Density-matrix bounds for HSiN⁺ as N–Si–H bends, (5e, 5o)

The model geometry is linear, with these bond lengths in Å: Si–N 1.63; Si–H 1.49. From there the angle N–Si–H is set to θ = 90°, 105°, 120°, 135°, 150°, 165° and 180°. At each point H is the Coulomb Hamiltonian of 5 electrons in the 5 natural orbitals of a ²A′ CASSCF/def2-SVP solution, with 8 inner orbitals (7 a′, 1 a″) kept full. This finite model is defined by its integrals in double precision, and its lower bounds say nothing about the continuum.

Orbitals at 165° (Cs labels; main atomic weights):
1 (a′): σ(Si–N); N 2p 64%, Si 3s 16%
2 (a″): π(Si–N); N 2p 65%, Si 3p 34%
3 (a′): on N; N 2p 86%, Si 3p 11%
4 (a″): π*(Si–N); Si 3p 61%, N 2p 35%
5 (a′): σ*(Si–N); N 2p 32%, Si 3s 31%, Si 3p 19%

E(θ) is H's lowest doublet eigenvalue, in millihartree (mEh) from −343.340 hartree. The correlation energy will mean its depth below Φ, the high-spin determinant of these orbitals with most weight in that state. How do the lower bounds hold up along this path, and what do they prove about its shape?

Energy bounds are rounded outwards (lower ones down, upper ones up). The gaps and percentages that follow come from the printed numbers.

⟨H⟩ is linear in the one- and two-electron density matrices (the moments), so its minimum under conditions that every state obeys is a lower bound, here certified in interval arithmetic. The minimizing moments are called the optimum. With annihilators a, occupations n = a†a and their total N, ⟨B†B⟩ ≥ 0 for any linear combination B of monomials aa (D), a†a† (Q) or a†a (G). For aaa (T1) or a†aa (T2), the three-electron terms cancel in ⟨B†B + BB†⟩ ≥ 0. With S_z = S = 1/2, the sum rules are ⟨X(N↑ − 3)⟩ = ⟨X(N↓ − 2)⟩ = ⟨XS₊⟩ = 0 for X = 1 or a†a.

Full CI gives the trial state Ψ (²A′), which is numerically exact, so the gaps below are the lower bounds' own slack.
θ | natural occupations | weight of Φ | correlation energy | E ≤
90° | 1.90 1.76 1.00 0.24 0.10 | 0.82 | 120 | −66.503
105° | 1.90 1.77 1.00 0.22 0.10 | 0.83 | 119 | −78.388
120° | 1.90 1.81 1.00 0.19 0.10 | 0.85 | 113 | −85.325
135° | 1.90 1.85 1.00 0.15 0.10 | 0.87 | 105 | −88.008
150° | 1.90 1.89 1.00 0.10 0.10 | 0.89 | 95.6 | −87.709
165° | 1.93 1.90 1.00 0.10 0.07 | 0.91 | 85.5 | −85.970
180° | 1.95 1.90 1.00 0.10 0.05 | 0.92 | 80.3 | −85.067

Lower bounds, with each gap as a share of the correlation energy:
θ | DQ | DQG | DQG+T1 | DQG+T1+T2
90° | −340 (228%) | −75.91 (7.8%) | −70.16 (3.0%) | −67.648 (0.95%)
105° | −347 (226%) | −87.49 (7.6%) | −82.19 (3.2%) | −79.602 (1.0%)
120° | −347 (232%) | −93.72 (7.4%) | −89.08 (3.3%) | −86.595 (1.1%)
135° | −339 (239%) | −95.34 (7.0%) | −91.48 (3.3%) | −89.288 (1.2%)
150° | −323 (246%) | −93.59 (6.2%) | −90.66 (3.1%) | −88.891 (1.2%)
165° | −297 (247%) | −90.08 (4.8%) | −88.10 (2.5%) | −86.740 (0.90%)
180° | −275.4 (237%) | −88.22 (3.9%) | −86.585 (1.9%) | −85.486 (0.52%)
mean seconds | 0.04 | 0.08 | 0.1 | 0.6

Next is the DQG optimum, uncertified. An eigenvalue is the least value of a condition's mean square over B with coefficients of norm 1 (– if above −10⁻⁵).
θ | DQG gap | largest difference from Ψ's occupations | T1 eigenvalue | T2 eigenvalue | gap closed by T1
90° | 9.407 | 0.032 | −0.021 | −0.029 | 61%
105° | 9.102 | 0.030 | −0.020 | −0.027 | 58%
120° | 8.395 | 0.027 | −0.018 | −0.025 | 55%
135° | 7.332 | 0.025 | −0.016 | −0.022 | 53%
150° | 5.881 | 0.021 | −0.012 | −0.018 | 50%
165° | 4.11 | 0.013 | −0.0071 | −0.012 | 48%
180° | 3.153 | 0.0083 | −0.0043 | −0.0084 | 52%

At 90°, where the DQG gap is largest in mEh, Ψ has the leading weights |22100⟩ 0.819, |20120⟩ 0.075, |11111⟩ 0.031 (digits are occupations of that point's natural orbitals, in order). The DQG optimum violates T1, for example on orbitals 1 [π(Si–N)] and 5 [π*(Si–N)]. For B = a₅↑a₁↓a₁↑ (braces are anticommutators), {B†, B} = n₁↑n₁↓n₅↑ + (1−n₁↑)(1−n₁↓)(1−n₅↑) = 1 − n₁↑ − n₁↓ − n₅↑ + n₁↑n₁↓ + n₁↑n₅↑ + n₁↓n₅↑ has the mean 0.003 in Ψ, but −0.006 in that optimum. Alone, this inequality gives E ≥ −75.80, closing 1.2% of the gap.

That optimum also violates T2, for example on orbitals 1 [π(Si–N)], 2 [in-plane π(Si–N)], 4 [in-plane π*(Si–N)] and 5 [π*(Si–N)]. Take B₁ = a†₅↓a₄↓a₄↑ and B₂ = a†₁↓a₄↑a₂↓.
rounded mean of | Ψ | DQG
{B₁†, B₁} = n₄↑n₄↓(1−n₅↓) + (1−n₄↑)(1−n₄↓)n₅↓ = n₅↓ + n₄↑n₄↓ − n₄↑n₅↓ − n₄↓n₅↓ | 0.104 | 0.112
{B₂†, B₂} = (1−n₁↓)n₂↓n₄↑ + n₁↓(1−n₂↓)(1−n₄↑) | 0.029 | 0.023
{B₁†, B₂} = −[n₄↑ + (1−n₄↑)]a†₁↓a†₄↓a₅↓a₂↓ = −a†₁↓a†₄↓a₅↓a₂↓ | −0.047 | −0.060
In the last column the cross term's size exceeds the Cauchy–Schwarz limit √(0.112×0.023) = 0.051. For B = B₁ + 2B₂, ⟨B†B + BB†⟩ = 0.112 + 4×0.023 − 4×0.060 = −0.036, against 0.032 in Ψ. Alone, this 2×2 block gives E ≥ −75.84, closing 0.7% of the gap.

At 165°, Ψ has the leading weights |22100⟩ 0.912, |20120⟩ 0.029, |11111⟩ 0.027. The DQG optimum violates T1, for example on orbitals 1 [σ(Si–N)], 2 [π(Si–N)], 4 [π*(Si–N)] and 5 [σ*(Si–N)]. Take B₁ = a₅↓a₂↑a₁↑ and B₂ = a₄↑a₂↓a₂↑.
rounded mean of | Ψ | DQG
{B₁†, B₁} = n₁↑n₂↑n₅↓ + (1−n₁↑)(1−n₂↑)(1−n₅↓) = 1 − n₁↑ − n₂↑ − n₅↓ + n₁↑n₂↑ + n₁↑n₅↓ + n₂↑n₅↓ | 0.0066 | 0.0082
{B₂†, B₂} = n₂↑n₂↓n₄↑ + (1−n₂↑)(1−n₂↓)(1−n₄↑) | 0.0023 | −0.0011
{B₁†, B₂} = −[n₂↑ + (1−n₂↑)]a†₁↑a†₅↓a₄↑a₂↓ = −a†₁↑a†₅↓a₄↑a₂↓ | −0.0033 | −0.0066
The last column's −0.0011 for B₂ is already impossible, and the cross term makes it worse. For B = B₁ + B₂, ⟨B†B + BB†⟩ = 0.0082 − 0.0011 − 2×0.0066 = −0.0061, against 0.0023 in Ψ. Alone, this 2×2 block gives E ≥ −89.99, closing 2.2% of the gap.

That optimum also violates T2, for example on orbitals 1 [σ(Si–N)], 2 [π(Si–N)], 4 [π*(Si–N)] and 5 [σ*(Si–N)]. Take B₁ = a†₅↓a₅↑a₄↑ and B₂ = a†₂↓a₅↑a₁↑.
rounded mean of | Ψ | DQG
{B₁†, B₁} = n₄↑n₅↑(1−n₅↓) + (1−n₄↑)(1−n₅↑)n₅↓ = n₅↓ + n₄↑n₅↑ − n₄↑n₅↓ − n₅↑n₅↓ | 0.0058 | 0.0085
{B₂†, B₂} = n₁↑(1−n₂↓)n₅↑ + (1−n₁↑)n₂↓(1−n₅↑) | 0.0030 | 0.0002
{B₁†, B₂} = [n₅↑ + (1−n₅↑)]a†₂↓a†₄↑a₅↓a₁↑ = a†₂↓a†₄↑a₅↓a₁↑ | 0.0033 | 0.0066
In the last column the cross term's size exceeds the Cauchy–Schwarz limit √(0.0085×0.0002) = 0.0013. For B = B₁ − B₂, ⟨B†B + BB†⟩ = 0.0085 + 0.0002 − 2×0.0066 = −0.0045, against 0.0022 in Ψ. Alone, this 2×2 block gives E ≥ −90.04, closing 1.0% of the gap.

At 180°, Ψ has the leading weights |22100⟩ 0.920, |20120⟩ 0.032, |11111⟩ 0.025. The DQG optimum violates T2, for example on orbitals 1 [σ(Si–N)], 2 [π(Si–N)], 4 [π*(Si–N)] and 5 [σ*(Si–N)]. Take B₁ = a†₁↑a₂↓a₁↓ and B₂ = a†₄↑a₅↓a₁↓.
rounded mean of | Ψ | DQG
{B₁†, B₁} = (1−n₁↑)n₁↓n₂↓ + n₁↑(1−n₁↓)(1−n₂↓) = n₁↑ − n₁↑n₁↓ − n₁↑n₂↓ + n₁↓n₂↓ | 0.0048 | 0.0037
{B₂†, B₂} = n₁↓(1−n₄↑)n₅↓ + (1−n₁↓)n₄↑(1−n₅↓) | 0.0020 | −0.0005
{B₁†, B₂} = [n₁↓ + (1−n₁↓)]a†₂↓a†₄↑a₅↓a₁↑ = a†₂↓a†₄↑a₅↓a₁↑ | 0.0030 | 0.0052
The last column's −0.0005 for B₂ is already impossible, and the cross term makes it worse. For B = B₁ − B₂, ⟨B†B + BB†⟩ = 0.0037 − 0.0005 − 2×0.0052 = −0.0072, against 0.0008 in Ψ. Alone, this 2×2 block, the better of two tried, gives E ≥ −88.15, closing 2.2% of the gap.

One point's lower bound and another's upper bound enclose E(180°) − E(135°), which the trial energies put at 2.941.
conditions | at least | at most | width over that
DQG | −88.22 − (−88.008) = −0.212 | −85.067 − (−95.34) = 10.273 | 357%
DQG+T1 | −86.585 − (−88.008) = 1.423 | −85.067 − (−91.48) = 6.413 | 170%
DQG+T1+T2 | −85.486 − (−88.008) = 2.522 | −85.067 − (−89.288) = 4.221 | 58%
Even the last rung cannot show that 135° is lower than 150°.